Inner projections for two electrons on a 3-sphere, with screened Coulomb repulsion

Two electrons on the surface of a 3-sphere in ℝ⁴ have H = −½(∇₁² + ∇₂²) + V, with V = 8/(0.25r + r³) along the chord r, for unit radius. E is the lowest level of symmetry ³P°, whose states are functions of r times z₁ − z₂.

Bounds are rounded outwards (lower ones down, upper ones up). Gaps come from the printed numbers.

Write the state as f(r) times the free state with orbital momenta 0 and 1. On f, H = 3/2 + K + V, and means ⟨…⟩ have the weight r⁴(4 − r²)^(1/2) on [0, 2]. Here Krᵏ = ¼k(k + 6) rᵏ − k(k + 3) rᵏ⁻², so Kr = −4/r + (7/4)r and Kr² = −10 + 4r². Its levels are 0, 4, 10, … ⟨Krᵏ⟩ = 0 and ⟨r⟩ = μ = (512/105)/π ≈ 1.552140 give ⟨r⁻¹⟩ = (7/16)μ, ⟨r²⟩ = 5/2, ⟨r³⟩ = (8/3)μ, ⟨r⁴⟩ = 7, ⟨r⁵⟩ = (256/33)μ, ⟨r⁶⟩ = 21 and ⟨r⁷⟩ = (10240/429)μ.

Schwarz's inequality gives V ≥ |g⟩⟨g|/⟨g²/V⟩ for any g. Choosing g = (K − ε)f makes this weaker repulsion solvable: it lifts as many of K's levels above ε as the quadratic form G = ⟨fg⟩ + ⟨g²/V⟩ has negative directions. Try f = 1 + 8r, with Kf = −32/r + 14r and 1/V = (0.25r + r³)/8:
⟨f²⟩ = ⟨1 + 16r + 64r²⟩ = 1 + 16μ + 160 = 161 + 16μ
⟨f Kf⟩ = ⟨−32/r − 256 + 14r + 112r²⟩ = −14μ − 256 + 14μ + 280 = 24
⟨(0.25r + r³)f²⟩ = ⟨(1/4)r + 4r² + 17r³ + 16r⁴ + 64r⁵⟩ = (1/4)μ + 10 + (136/3)μ + 112 + (16384/33)μ = 122 + (23851/44)μ
⟨(0.25r + r³)f Kf⟩ = ⟨−8 − 64r − (57/2)r² − 228r³ + 14r⁴ + 112r⁵⟩ = 75/4 + (6496/33)μ
⟨(0.25r + r³)(Kf)²⟩ = ⟨256/r + 800r − 847r³ + 196r⁵⟩ = 112μ + 800μ − (6776/3)μ + (50176/33)μ = (1912/11)μ.
So G ≈ 57.724 − 266.91ε + 120.42ε², negative from 0.243 to 1.974. Hence E − 3/2 ≥ 1.973.

At ε = 2.007, one level must be lifted:
f = 1 − 2.8r − 0.53r²
g = 11.2/r + 3.293 + 0.7196r − 1.05629r²
⟨fg⟩ ≈ ⟨11.2/r − 28.067 − 14.4368r − 4.81646r² + 2.57622r³ + 0.559834r⁴⟩ ≈ −40.3287
⟨g²/V⟩ ≈ ⟨3.92/r + 2.3051 + 16.5226r + 8.6291r² + 3.16915r³ − 2.41271r⁴ − 0.769996r⁵ − 0.190027r⁶ + 0.139469r⁷⟩ ≈ 40.3186.
G ≈ −0.0101 < 0, so E − 3/2 ≥ 2.007. Bazley's projection on 1, 2, 4, 8 and 16 of K's eigenfunctions gives 1.767, 1.995, 2.008218, 2.00830332 and 2.008303517.

Building f from the first n of 1, r, r², …, with Rayleigh–Ritz in the same, encloses E − 3/2. Gaps are relative to V's shift of this level, about 2.01.
n | lower | upper | gap | time
2 | 2.003 | 2.014 | 0.55% | 50 ms
3 | 2.0074 | 2.0089 | 0.075% | 10 ms
4 | 2.00822 | 2.00833 | 0.0055% | 10 ms
6 | 2.0083028 | 2.0083039 | 5.5×10⁻⁵% | 30 ms
8 | 2.008303472 | 2.008303547 | 3.7×10⁻⁶% | 40 ms
So, with Bazley's lower bound, 3.508303517 ≤ E ≤ 3.508303547.